Raising a lower bound with cutting planes, one fixed square at a time: one N=N bond and two lone pairs of trans-diazene with its H1–N2–N3–H4 dihedral at 130°

trans-diazene (H₂N₂, SMILES [H]/N=N/[H], with its heavy atoms numbered from the left), turned about its N2–N3 bond so that the dihedral H1–N2–N3–H4 is 130° (from 180°). Bond lengths in Å: N2–N3 1.23. We keep 8 electrons in 6 localized RHF/6-31G orbitals, and freeze the other 8. Filled in the mean field: 1 = σ(N2–N3), 2 = sp(N2), 3 = sp(N3), 4 = π(N2–N3). Empty: 5 = π*(N2–N3), 6 = σ*(N2–N3).

Let a_p and b_p remove an up and a down electron from orbital p, and E_pq = a_p†a_q + b_p†b_q. Then H = Σ h_pq E_pq + ½ Σ (pq|rs) (E_pq E_rs − δ_qr E_ps) is defined by these rounded integrals, with h_pq = h_qp and (pq|rs) = (qp|rs) = (rs|pq). Any others are set to zero. That can drop small repulsion integrals, apart from their mean field, which we add to h. With that and the rounding, this H is only a model of the active space. Energies are in millihartree.
h11 = −5158, h22 = −3865, h33 = −3865, h44 = −3926, h55 = −3817, h66 = −3732, h12 = −118, h13 = −118, h14 = −22, h23 = 126, h24 = 3, h26 = −175, h34 = 3, h36 = 175, h56 = 23
(11|11) = 860, (11|22) = 521, (11|33) = 521, (11|44) = 579, (11|55) = 598, (11|66) = 769, (22|22) = 790, (22|33) = 287, (22|44) = 465, (22|55) = 505, (22|66) = 538, (33|33) = 790, (33|44) = 465, (33|55) = 505, (33|66) = 538, (44|44) = 513, (44|55) = 538, (44|66) = 561, (55|55) = 586, (55|66) = 603, (66|66) = 749
(12|12) = 25, (13|13) = 25, (14|14) = 59, (15|15) = 27, (16|16) = 186, (24|24) = 35, (25|25) = 46, (26|26) = 39, (34|34) = 35, (35|35) = 46, (36|36) = 39, (45|45) = 179, (46|46) = 28, (56|56) = 42
(11|14) = 4, (11|23) = −17, (11|24) = 4, (11|26) = 52, (11|34) = 4, (11|36) = −52, (11|56) = −6, (22|12) = 28, (22|13) = −20, (22|14) = 4, (22|16) = 133, (22|24) = 4, (22|26) = −16, (22|36) = −40, (22|45) = 161, (22|46) = 7, (33|12) = −20, (33|13) = 28, (33|14) = 4, (33|16) = −133, (33|26) = 40, (33|34) = 4, (33|36) = 16, (33|45) = −161, (33|46) = −7, (44|12) = 4, (44|13) = 4, (44|23) = −8, (44|26) = 24, (44|36) = −24, (44|56) = −4, (55|23) = −6, (55|25) = −4, (55|26) = 21, (55|35) = 4, (55|36) = −21, (55|56) = −6, (66|14) = 4, (66|23) = −11, (66|26) = 36, (66|36) = −36, (66|56) = −5
(12|13) = −11, (12|16) = 22, (12|26) = 21, (12|45) = 16, (13|16) = −22, (13|36) = −21, (13|45) = −16, (14|24) = 17, (14|25) = 24, (14|34) = 17, (14|35) = −24, (14|56) = 45, (15|16) = −4, (15|24) = 13, (15|25) = 10, (15|34) = −13, (15|35) = 10, (15|45) = −5, (15|46) = 27, (16|26) = −18, (16|36) = −18, (16|45) = 140, (23|26) = −6, (23|36) = 6, (24|25) = 39, (24|46) = 11, (24|56) = 11, (25|35) = −6, (25|46) = 8, (25|56) = 17, (26|45) = −23, (34|35) = −39, (34|46) = −11, (34|56) = 11, (35|46) = 8, (35|56) = −17, (36|45) = −23

E₀ is the lowest energy of this finite-basis H for 8 electrons with total spin 0. ⟨H⟩ is linear in the moments γ_pq = ⟨E_pq⟩ and Γ(pq|rs) = ⟨E_pq E_rs⟩ − δ_qr γ_ps, the spin-free one- and two-electron reduced density matrices (RDMs). As H is real, we can take the state to be real, with γ_pq = γ_qp and Γ(pq|rs) = Γ(rs|pq) = Γ(qp|sr). Minimizing ⟨H⟩ over all values of the moments that meet a chosen set of necessary conditions is a semidefinite program, and gives a lower bound (the variational 2-RDM method, or bootstrap).

Our operators are the excitations E_pq, the triplet excitations M_pq = √6 b_p†a_q, the singlet pairs S_pq = b_q a_p + b_p a_q, the triplet pairs T_pq = √6 a_q a_p, the hole pairs S† and T†, and c_p = √2 a_p and c†. The square roots only clear fractions. Averaging a state over all directions of its spin leaves γ and Γ unchanged, so we always do so, for trial states too. Then γ and Γ determine the averages of our operators' products. Normal ordering gives
⟨E_pq†E_rs⟩ = δ_pr γ_qs + Γ(qp|rs)
⟨M_pq†M_rs⟩ = 3δ_pr γ_qs − Γ(qp|rs) − 2Γ(qs|rp)

The N-representability conditions that we impose are:
- Sum rules, two for the number of electrons and one for the total spin: Σ γ_pp = 8, Σ_r Γ(pq|rr) = 7γ_pq and Σ_r Γ(pr|rq) = −2γ_pq.
- Box bounds: 0 ≤ γ_pp ≤ 2, 0 ≤ Γ(pp|qq) ≤ 4, and any other γ is within ±1 and Γ within ±2.
- ⟨A†A⟩ ≥ 0 for each single operator A above.
- The square O†O has ⟨O†O⟩ ≥ 0 for every real combination O of the operators in a chosen basis, so that their moment matrix ⟨A†B⟩ is positive semidefinite. It has a block for each type of operator, and the constant 1 counts as type E. Complete blocks give the P (S, T), Q (S†, T†) and G (E, M) conditions.

This H is small enough to diagonalize, so we do that first. To make a trial state, we take the main kets of the exact lowest state, and optimize and round their amplitudes. This trial state, which we don't normalize, gives an upper bound. In its kets, pq creates the singlet pair a_p†b_q† + a_q†b_p†, and pp creates a_p†b_p†.
ψ = 100|11 22 33 44⟩ − 20|11 22 33 55⟩ − 6|22 33 44 66⟩ − 4|11 22 44 55⟩ − 4|11 33 44 55⟩ − 4|16 22 33 45⟩ + 2|11 22 36 45⟩ − 2|11 22 44 66⟩ + 2|11 26 33 45⟩ − 2|11 33 44 66⟩ + 2|14 22 33 56⟩ + 2|22 33 55 66⟩ − |11 22 33 66⟩ − |12 33 44 66⟩ − |13 22 44 66⟩ − |22 33 44 55⟩
Its energy is U ≈ −19762.467, and its correlation energy, counted from its first ket, is 81. The orbitals hold 1.98, 1.99, 1.99, 1.91, 0.10 and 0.02 electrons, each rounded separately. By the gap we mean U minus the lower bound, and by a gain or loss a rise or fall of the lower bound. We also solve with complete blocks beforehand, and use that bound and E₀ to judge our progress and decide when to stop.

We start with these operators in the basis:
Complete blocks: S, S†, T, T†
The bound is then −19927.6.

Instead of enlarging the basis, we now add cutting planes: single conditions ⟨O†O⟩ ≥ 0, in which O has up to 4 terms with fixed coefficients. The most violated cut on a few operators is the lowest eigenvector of their moment matrix at the minimizer. We also try 1 − θ times that matrix plus θ times the trial state's, which favours an O that nearly annihilates ψ. The eigenvectors are scaled and rounded to integers.

If the square averages to −v at the minimizer and to s in ψ, then moving the minimizer a fraction v/(v + s) of the way to ψ satisfies the cut. So its gain has the ceiling gap × v/(v + s). At each step we search all the operators, in the basis or not, for small sets that give a violated cut, and shortlist up to ten by cheap estimates that use ψ. We make their cuts for θ = 0, 0.5, 0.8 and 0.95, and discard any that the minimizer satisfies. We try the rest by solving again, and keep the best. Those that we show or work through are picked afterwards: the winner, and a random sample that favours cuts from the same set. Choices are made before rounding, and ties or very near ties are broken arbitrarily. Gains, losses and computed bounds follow from the rounded gaps, so a very small gain or loss shows as zero. Moments, matrix entries, weights and other diagnostics are each rounded from unrounded values, so they can disagree in the last digits, or show as zero when small. Numbers are computed in floating point unless they are called proved. Proved bounds are rounded outwards, and the windows between them come from the printed numbers, as do percentages. By the minimizer we mean the optimal moments, taken near their analytic centre if they aren't unique.

Step 1, showing only what we keep:
step | gap | θ | O | ⟨O†O⟩ | in ψ | ceiling | gain
1 | 165.1 | 0.95 | 7 E16 + 5 E45 + 2 E54 + E61 | −32 | 0.7 | 162 | 126.0

The dual solution is a certificate: it writes ⟨H⟩ as the bound plus nonnegative terms, such as weighted squares. A term's slack is its value in ψ, so the slacks add up to the gap and show where the bound, or ψ, falls short. In a tight certificate, an operator's square can therefore have a large weight only if the operator nearly annihilates ψ. A certificate's split into squares isn't unique, so squares that we quote in different places can come from different splits.

Step 2. The gap is 39.1. We try 18 cuts, and show 7.
Slack in each block or other part of the certificate, leaving out any that rounds to zero: single operators 0.7, cuts 4.0, S 7.9, S† 10.4, T† 16.1.
Terms with most slack, taking at most one from each block: the square of T24† + T34† + 0.55 T14† + 0.16 T56† + … with weight 88 has 10; the square of E16 + 0.71 E45 + 0.29 E54 + 0.14 E61 with weight 299 has 4.0; the square of S66 − 0.23 S56 + 0.15 S55 + 0.1 S11 + … with weight 63 has 3.5.
The minimizer has Γ(36|45) = 0.32 (0.08 in ψ; coefficient −46 in ⟨H⟩, counting every term with this moment). For A = E36 and B = E54,
⟨A†A⟩ = γ66 + Γ(36|63) = 0.02567
⟨A†B⟩ = Γ(36|45) = 0.3243, ⟨B†B⟩ = γ44 + Γ(45|54) = 1.86
In ψ, these entries are 0.003951; 0.07526, 1.915.
θ | O | ⟨O†O⟩ | in ψ | ceiling | gain
0 | 5A − B | −0.74 | 1.3 | 14.2 | 0.8
0.5 | 8A − B | −1.7 | 1.0 | 24.6 | 1.2
0.8 | 14A − B | −2.2 | 0.58 | 31 | 0.4
0.95 | 20A − B | −0.84 | 0.49 | 24.7 | 0.1
0.8 | 4 E26 + 4 E36 − 2 E45 − E54 | −3.5 | 0.42 | 35 | 10.1
0 | 3 E26 + 3 E36 − E54 | −1.5 | 1.1 | 22.6 | 3.9
0.95 | 20 E26 − E54 | −0.84 | 0.49 | 24.7 | 0.1
We keep the square of 4 E26 + 4 E36 − 2 E45 − E54. Since E36 puts an electron into the nearly full sp(N3), it nearly annihilates ψ, and its square averages to only 0.0040 there.

Step 3. The gap is 28.96. We try 21 cuts, and show 7.
Terms with most slack: the square of E16 + 0.71 E45 + 0.29 E54 + 0.14 E61 with weight 281 has 3.8; the square of S66 + 0.14 S26 − 0.14 S36 + 0.11 S55 + … with weight 87 has 3.7; the square of S16† + 0.17 S45† + 0.1 S22† − 0.1 S33† + … with weight 181 has 3.2.
The minimizer has Γ(46|64) = −0.051 (−0.020 in ψ; coefficient 28 in ⟨H⟩) and Γ(25|46) = −0.15 (−0.04 in ψ; coefficient 16 in ⟨H⟩). For A = E46, B = E52 and C = E53,
⟨A†A⟩ = γ66 + Γ(46|64) = 0
⟨A†B⟩ = Γ(25|46) = −0.15, ⟨B†B⟩ = γ22 + Γ(25|52) = 1.87
⟨A†C⟩ = Γ(35|46) = −0.15, ⟨B†C⟩ = γ23 + Γ(25|53) = 0.02, ⟨C†C⟩ = γ33 + Γ(35|53) = 1.87
In ψ, these entries are 0.0032; −0.0376, 1.90; −0.0376, 0.00, 1.90.
θ | O | ⟨O†O⟩ | in ψ | ceiling | gain
0 | 11A + B + C | −2.8 | 2.5 | 15.3 | 1.26
0.5 | 16A + B + C | −5.8 | 2.2 | 21.0 | 2.33
0.8 | 25A + B + C | −11 | 2.0 | 24.5 | 2.18
0.95 | 35A + B + C | −17 | 2.5 | 25.2 | 1.55
0.5 | 2 M66 + M23 + M32 − M44 | −0.42 | 0.14 | 21.7 | 1.13
0.8 | 2 M44 − 2 M66 − M23 | −0.42 | 0.25 | 18.2 | 0.81
0 | 3 M66 − 2 M44 + M32 | −0.70 | 0.41 | 18.3 | 1.24
We keep the square of 16 E46 + E52 + E53. Since E46 takes an electron from the nearly empty σ*(N2–N3), it nearly annihilates ψ, and its square averages to only 0.0032 there.

Step 4. The gap is 26.63. We try 15 cuts, and show 7.
Slack by part: single operators 0.4, cuts 7.3, S 5.9, S† 9.3, T† 3.7.
The minimizer has Γ(16|61) = −0.018 (0.003 in ψ; coefficient 186 in ⟨H⟩) and Γ(16|16) = −0.19 (−0.12 in ψ; coefficient 186 in ⟨H⟩). For A = E16, B = E54 and C = E61,
⟨A†A⟩ = γ66 + Γ(16|61) = 0.0246
⟨A†B⟩ = Γ(16|45) = −0.192, ⟨B†B⟩ = γ44 + Γ(45|54) = 1.86
⟨A†C⟩ = Γ(16|16) = −0.193, ⟨B†C⟩ = Γ(16|54) = 0.04, ⟨C†C⟩ = γ11 + Γ(16|61) = 1.95
In ψ, these entries are 0.0267; −0.192, 1.92; −0.1204, 0.05, 1.98.
θ | O | ⟨O†O⟩ | in ψ | ceiling | gain
0 | 9A + B + C | −1.0 | 0.54 | 17.3 | 1.19
0.5 | 27A + 3B + 2C | −9.0 | 1.2 | 23.5 | 1.31
0.8 | 29A + 3B + 2C | −10 | 0.9 | 24.4 | 1.39
0.95 | 31A + 3B + 2C | −11 | 0.8 | 24.8 | 1.41
0.5 | 4 E16 − 2 E45 + E22 − E33 | −0.22 | 0.043 | 22.3 | 0.68
0.95 | 18 E16 − 4 E36 + 2 E54 + E61 | −5.1 | 0.36 | 24.9 | 1.50
0 | 4 M56 − 2 M25 + 2 M35 + M41 | −0.83 | 0.49 | 16.7 | 0.31
We keep the square of 18 E16 − 4 E36 + 2 E54 + E61. To see why E16 and E54 go together, note that E16|16 22 33 45⟩ = 2 E54|11 22 33 44⟩ and E16|14 22 33 56⟩ = −E54|11 22 33 44⟩. In ψ, |16 22 33 45⟩, |14 22 33 56⟩ and |11 22 33 44⟩ have amplitudes −4, 2 and 100, so they cancel in E16 + 0.1 E54. Its square averages to 0.0075 in ψ, against 0.027 for E16 alone.

Step 5. The gap is 25.13. We try 15 cuts, and show 5.
The minimizer has Γ(66|66) = 0.05 (0.01 in ψ) and Γ(46|64) = −0.045 (−0.020 in ψ; coefficient 28 in ⟨H⟩). For A = M66, B = M44 and C = M32,
⟨A†A⟩ = 3γ66 − 3Γ(66|66) = 0
⟨A†B⟩ = −Γ(44|66) − 2Γ(46|64) = 0.039, ⟨B†B⟩ = 3γ44 − 3Γ(44|44) = 0.021
⟨A†C⟩ = −Γ(23|66) − 2Γ(26|63) = −0.025, ⟨B†C⟩ = −Γ(23|44) − 2Γ(24|43) = 0.014, ⟨C†C⟩ = 3γ22 − 2Γ(22|33) − Γ(23|32) = 0.12
In ψ, these entries are 0.041; 0.009, 0.041; −0.005, 0, 0.016.
θ | O | ⟨O†O⟩ | in ψ | ceiling | gain
0 | 3A − 2B + C | −0.47 | 0.41 | 13.4 | 0.50
0.5 | 2B − 2A − C | −0.26 | 0.25 | 12.8 | 0.34
0.5 | 9 E16 + 5 E22 − 5 E33 + E61 | −3.0 | 2.4 | 14.0 | 0.89
0.5 | 2 E56 + E25 − E35 + E41 | −0.10 | 0.028 | 19.6 | 0.42
0 | 3 M66 − 2 M44 + M23 + M32 | −0.60 | 0.38 | 15.4 | 0.50
We keep the square of 9 E16 + 5 E22 − 5 E33 + E61. Note that E33|11 22 33 44⟩ = E22|11 22 33 44⟩. So this ket of ψ is annihilated by E33 − E22. Its square averages to 0.018 in ψ, against 4.0 for E33 alone.

Step 6. The gap is 24.24. We try 13 cuts, and show 4.
The minimizer has Γ(44|44) = 1.95 (1.90 in ψ) and Γ(66|66) = 0.039 (0.010 in ψ). For A = M44 and B = M66,
⟨A†A⟩ = 3γ44 − 3Γ(44|44) = 0
⟨A†B⟩ = −Γ(44|66) − 2Γ(46|64) = 0.033, ⟨B†B⟩ = 3γ66 − 3Γ(66|66) = 0
In ψ, these entries are 0.0406; 0.009, 0.0406.
θ | O | ⟨O†O⟩ | in ψ | ceiling | gain
0 | A − B | −0.066 | 0.063 | 12.4 | 0.50
0 | 4 E26 − 4 E45 − E54 | −0.43 | 0.55 | 10.6 | 0.18
0.8 | 25 E26 − 4 E45 − 2 E54 + E62 | −5.2 | 1.4 | 19.1 | 0.14
0.5 | M11 + M44 | −0.024 | 0.046 | 8.3 | 0.17
We keep the square of M44 − M66.

Step 7. The gap is 23.74. We try 14 cuts, and show 4.
The minimizer has Γ(56|65) = −0.023 (−0.001 in ψ; coefficient 42 in ⟨H⟩) and Γ(35|65) = 0.015 (0.000 in ψ; coefficient −34 in ⟨H⟩). For A = E56, B = E25, C = E35 and D = E41,
⟨A†A⟩ = γ66 + Γ(56|65) = 0.0196
⟨A†B⟩ = Γ(25|65) = −0.0114, ⟨B†B⟩ = γ55 + Γ(25|52) = 0.0415
⟨A†C⟩ = Γ(35|65) = 0.0147, ⟨B†C⟩ = Γ(25|53) = 0.0210, ⟨C†C⟩ = γ55 + Γ(35|53) = 0.033
⟨A†D⟩ = Γ(14|56) = −0.0358, ⟨B†D⟩ = Γ(14|25) = 0.000, ⟨C†D⟩ = Γ(14|35) = 0.0005, ⟨D†D⟩ = γ11 + Γ(14|41) = 0.067
In ψ, these entries are 0.023; 0, 0.0038; 0, 0.0008, 0.0038; −0.040, 0, 0, 0.090.
θ | O | ⟨O†O⟩ | in ψ | ceiling | gain
0 | 2A + B − C + D | −0.071 | 0.028 | 17.0 | 0.34
0.95 | 2B − 2C + 2A + D | −0.079 | 0.046 | 15.0 | 0.15
0.5 | 8 E26 − 2 E45 − E54 | −0.48 | 0.44 | 12.4 | 0.07
0.8 | 37 E26 − 2 E54 + E62 | −3.6 | 1.2 | 17.8 | 0.01
We keep the square of 2 E56 + E25 − E35 + E41.

Step 8. The gap is 23.40. We try 21 cuts, and show 7.
The minimizer has Γ(46|64) = −0.034 (−0.020 in ψ; coefficient 28 in ⟨H⟩) and Γ(25|46) = −0.12 (−0.04 in ψ; coefficient 16 in ⟨H⟩). For A = E46, B = E56 and C = E52,
⟨A†A⟩ = γ66 + Γ(46|64) = 0.007454
⟨A†B⟩ = Γ(46|65) = 0.0105, ⟨B†B⟩ = γ66 + Γ(56|65) = 0.021
⟨A†C⟩ = Γ(25|46) = −0.1153, ⟨B†C⟩ = γ26 + Γ(25|56) = 0.019, ⟨C†C⟩ = γ22 + Γ(25|52) = 1.91
In ψ, these entries are 0.0032; 0, 0.023; −0.038, 0, 1.90.
θ | O | ⟨O†O⟩ | in ψ | ceiling | gain
0 | 13A − 6B + C | −0.94 | 2.3 | 6.8 | 0.01
0.5 | 19A − 5B + C | −1.4 | 2.2 | 9.1 | 0.01
0.8 | 28A − 3B + C | −0.39 | 2.5 | 3.2 | 0.00
0.5 | 16 E46 − 5 E56 + 3 E25 + E52 | −1.6 | 1.8 | 11.0 | 0.03
0.5 | 8 E26 − 2 E45 − E54 | −0.59 | 0.44 | 13.4 | 0.10
0.5 | 12 E26 − 6 E45 − 2 E54 + E62 | −4.2 | 2.1 | 15.6 | 0.36
0.95 | 40 E26 − 2 E54 + E62 | −5.4 | 1.0 | 19.7 | 0.02
We keep the square of 12 E26 − 6 E45 − 2 E54 + E62. Note that E45|11 22 33 55⟩ = E54|11 22 33 44⟩. These kets have amplitudes −20 and 100 in ψ, so they cancel in E45 + 0.2 E54. Its square averages to 0.026 in ψ, against 0.10 for E45 alone.

Step 9. The gap is 23.04. We try 17 cuts, and show 4.
The minimizer has Γ(45|54) = −0.05 (0.01 in ψ; coefficient 179 in ⟨H⟩). For A = E45, B = E16, C = E54 and D = E61,
⟨A†A⟩ = γ55 + Γ(45|54) = 0.0607
⟨A†B⟩ = Γ(16|54) = 0.0409, ⟨B†B⟩ = γ66 + Γ(16|61) = 0.0317
⟨A†C⟩ = Γ(45|45) = −0.302, ⟨B†C⟩ = Γ(16|45) = −0.1896, ⟨C†C⟩ = γ44 + Γ(45|54) = 1.894
⟨A†D⟩ = Γ(16|45) = −0.190, ⟨B†D⟩ = Γ(16|16) = −0.171, ⟨C†D⟩ = Γ(16|54) = 0.04, ⟨D†D⟩ = γ11 + Γ(16|61) = 1.96
In ψ, these entries are 0.10085; 0.05042, 0.0267; −0.3786, −0.1919, 1.915; −0.192, −0.1204, 0.05, 1.985.
θ | O | ⟨O†O⟩ | in ψ | ceiling | gain
0 | 13A + 10B + 3C + 2D | −2.2 | 2.8 | 10.1 | 0.43
0.5 | 17B + 7A + 3C + 2D | −1.7 | 1.4 | 12.6 | 0.95
0 | 20 E45 + 3 E54 + 2 E61 | −1.7 | 5.3 | 5.6 | 0.07
0.5 | 4 M56 + 3 M35 + M41 − M42 | −0.58 | 0.55 | 11.8 | 0.00
We keep the square of 17 E16 + 7 E45 + 3 E54 + 2 E61.

Step 10. The gap is 22.09. We try 20 cuts, and show 8.
The minimizer has Γ(45|54) = −0.05 (0.01 in ψ; coefficient 179 in ⟨H⟩) and Γ(16|54) = 0.061 (0.050 in ψ; coefficient 280 in ⟨H⟩). For A = E16, B = E45 and C = E26,
⟨A†A⟩ = γ66 + Γ(16|61) = 0.03887
⟨A†B⟩ = Γ(16|54) = 0.06077, ⟨B†B⟩ = γ55 + Γ(45|54) = 0.08244
⟨A†C⟩ = Γ(16|62) = −0.01411, ⟨B†C⟩ = Γ(26|54) = −0.03147, ⟨C†C⟩ = γ66 + Γ(26|62) = 0.01564
In ψ, these entries are 0.0267; 0.05042, 0.1008; −0.00903, −0.01844, 0.0040.
θ | O | ⟨O†O⟩ | in ψ | ceiling | gain
0 | 3A − 3B − 2C | −0.15 | 0.14 | 11.4 | 0.09
0.5 | 4A − 3B − 2C | −0.18 | 0.064 | 16.3 | 0.11
0.8 | 3A − 2C − 2B | −0.070 | 0.015 | 18.2 | 0.04
0.95 | 5C − 4A + 3B | −0.083 | 0.032 | 15.9 | 0.00
0.8 | 9 E16 + 4 E22 − 4 E33 + E54 | −0.80 | 0.92 | 10.3 | 0.30
0.95 | 2 E16 − E45 | −0.0052 | 0.0060 | 10.3 | 0.00
0 | 2 M44 − 2 M66 − M14 − M34 | −0.15 | 0.28 | 7.7 | 0.11
0 | 3 M56 + 2 M35 + M41 − M42 | −0.39 | 0.39 | 11.0 | 0.00
We keep the square of 9 E16 + 4 E22 − 4 E33 + E54. Note that E22|11 22 33 44⟩ = E33|11 22 33 44⟩. So this ket of ψ is annihilated by E22 − E33. Its square averages to 0.018 in ψ, against 4.0 for E22 alone.

Step 11. The gap is 21.79. We try 15 cuts, and show 4.
The minimizer has Γ(45|54) = −0.04 (0.01 in ψ; coefficient 179 in ⟨H⟩). For A = E45, B = E54 and C = E61,
⟨A†A⟩ = γ55 + Γ(45|54) = 0.083
⟨A†B⟩ = Γ(45|45) = −0.372, ⟨B†B⟩ = γ44 + Γ(45|54) = 1.88
⟨A†C⟩ = Γ(16|45) = −0.210, ⟨B†C⟩ = Γ(16|54) = 0.06, ⟨C†C⟩ = γ11 + Γ(16|61) = 1.96
In ψ, these entries are 0.101; −0.379, 1.92; −0.192, 0.05, 1.98.
θ | O | ⟨O†O⟩ | in ψ | ceiling | gain
0 | 10A + 2B + C | −1.1 | 1.0 | 11.4 | 0.51
0.8 | 3 E16 − 2 E26 − 2 E45 − E46 | −0.13 | 0.019 | 19.0 | 0.06
0.5 | 5 E16 − 3 E45 − 3 E46 | −0.30 | 0.092 | 16.7 | 0.07
0.8 | 20 E45 + 4 E54 + 2 E61 − E63 | −8.8 | 2.9 | 16.4 | 1.16
We keep the square of 20 E45 + 4 E54 + 2 E61 − E63.

Step 12. The gap is 20.63. We try 15 cuts, and show 7.
Terms with most slack: the square of S66 + 0.12 S55 − 0.11 S56 + 0.1 S11 + … with weight 76 has 2.5; the square of E16 + 0.41 E45 + 0.18 E54 + 0.12 E61 with weight 387 has 1.9.
The minimizer has Γ(15|51) = −0.13 (−0.09 in ψ; coefficient 27 in ⟨H⟩) and Γ(46|64) = −0.044 (−0.020 in ψ; coefficient 28 in ⟨H⟩). For A = E15, B = E46 and C = E56,
⟨A†A⟩ = γ55 + Γ(15|51) = 0.0071
⟨A†B⟩ = Γ(15|64) = −0.01002, ⟨B†B⟩ = γ66 + Γ(46|64) = 0
⟨A†C⟩ = Γ(15|65) = −0.011, ⟨B†C⟩ = Γ(46|65) = −0.0027, ⟨C†C⟩ = γ66 + Γ(56|65) = 0.028
In ψ, these entries are 0.0017; −0.00075, 0.0032; 0, 0, 0.0228.
θ | O | ⟨O†O⟩ | in ψ | ceiling | gain
0 | 2A + 2B + C | −0.079 | 0.036 | 14.2 | 0.02
0.5 | 3A + 3B + C | −0.17 | 0.053 | 15.7 | 0.03
0.8 | A + B | −0.013 | 0.0034 | 16.4 | 0.14
0.95 | 2A + B | −0.012 | 0.0070 | 13.0 | 0.03
0 | 11 E26 − 9 E16 − 2 E54 − E61 | −3.1 | 1.5 | 13.9 | 0.48
0.8 | 2 E56 + E41 | −0.019 | 0.022 | 9.6 | 0.09
0.95 | M11 + M66 | −0.017 | 0.019 | 9.7 | 0.09
We keep the square of 11 E26 − 9 E16 − 2 E54 − E61.

Steps 13 to 19, showing only what we keep:
step | gap | θ | O | ⟨O†O⟩ | in ψ | ceiling | gain
13 | 20.15 | 0 | 19 E36 − 15 E16 − 3 E54 − 2 E61 | −5.7 | 3.9 | 12.0 | 0.24
14 | 19.91 | 0 | 15 E36 + 14 E26 − 2 E54 − E61 | −2.7 | 3.0 | 9.4 | 0.13
15 | 19.78 | 0 | 8 E36 − 8 E45 − 2 E54 − E61 | −1.6 | 1.0 | 12.2 | 0.58
16 | 19.20 | 0 | 30 E16 − 12 E26 + 4 E54 + 3 E61 | −4.2 | 4.5 | 9.3 | 0.16
17 | 19.04 | 0.8 | 9 E56 + 4 E41 − E65 | −0.46 | 0.40 | 10.2 | 0.12
18 | 18.92 | 0 | 15 M16 + 12 M45 − 3 M54 − 2 M61 | −8.8 | 5.3 | 11.8 | 0.22
19 | 18.70 | 0 | 3 E46 + 2 E15 − E12 + E13 | −0.14 | 0.064 | 12.8 | 0.26

With 19 cuts, the bound is −19780.91 and the gap is 18.44. We stop here, because our limited search finds no candidate that gains much, though a wider one might. These are the cuts' weights in the final certificate, and what each is now worth:
step | gain when added | weight now | loss if removed now
1 | 126.0 | 0 | 0.00
2 | 10.1 | 0 | 0.00
3 | 2.33 | 0.45 | 1.25
4 | 1.50 | 0 | 0.00
5 | 0.89 | 0 | 0.00
6 | 0.50 | 0 | 0.00
7 | 0.34 | 7.3 | 0.46
8 | 0.36 | 0.39 | 0.97
9 | 0.95 | 1.2 | 2.45
10 | 0.30 | 1.5 | 1.07
11 | 1.16 | 0.27 | 1.40
12 | 0.48 | 0 | 0.00
13 | 0.24 | 0.025 | 0.03
14 | 0.13 | 0.26 | 0.95
15 | 0.58 | 0.48 | 0.67
16 | 0.16 | 0.063 | 0.19
17 | 0.12 | 0.85 | 0.36
18 | 0.22 | 0.063 | 0.39
19 | 0.26 | 3.2 | 0.26
Putting the cuts' terms into the basis instead (27 more operators), so that the solver can choose the coefficients, leaves a gap of 6.85.

For comparison, we can always take the most violated cut that we find, with θ = 0. To offset the factors √6, we divide the violations in blocks M, T and T† by 3 before comparing them. That gives these cuts and gaps: 2 E16 + 2 E45 + E54 + E61 → 80.2; 2 E26 + 2 E36 − 2 E45 − E54 → 71.2; 4 E16 + 4 E45 + E54 + E61 → 34.3; 8 E16 − 5 E36 + 2 E54 + E61 → 32.0; 8 E26 − 6 E45 − 2 E54 − E61 → 30.4; 8 E16 + 3 E22 − 3 E33 + E54 → 29.51; 7 E36 − 7 E45 − 2 E54 + E63 → 27.36; 8 E16 − 5 E36 + E54 + E61 → 25.01; 4 E56 − 2 E35 + 2 E41 + E25 → 24.43; 6 E56 + 3 E41 − 2 E14 − 2 E65 → 24.20. After as many cuts, the search above had 21.79.

Completing every block, which gives all of P, Q and G, would leave a gap of 4.97. Adding the T1 and T2 conditions as well, ⟨O†O + OO†⟩ ≥ 0 for every cubic O, would leave 1.742.

The sum-of-squares certificate for the conditions that we chose, rounded to rational numbers and verified in exact arithmetic, proves E₀ ≥ −19780.91.

With the trial state, we have proved −19780.91 ≤ E₀ ≤ −19762.46, a window of 18.45, or 23% of ψ's correlation energy. Our earlier diagonalization gave E₀ ≈ −19764.06, so the lower bound is off by 16.85 and the upper by 1.60.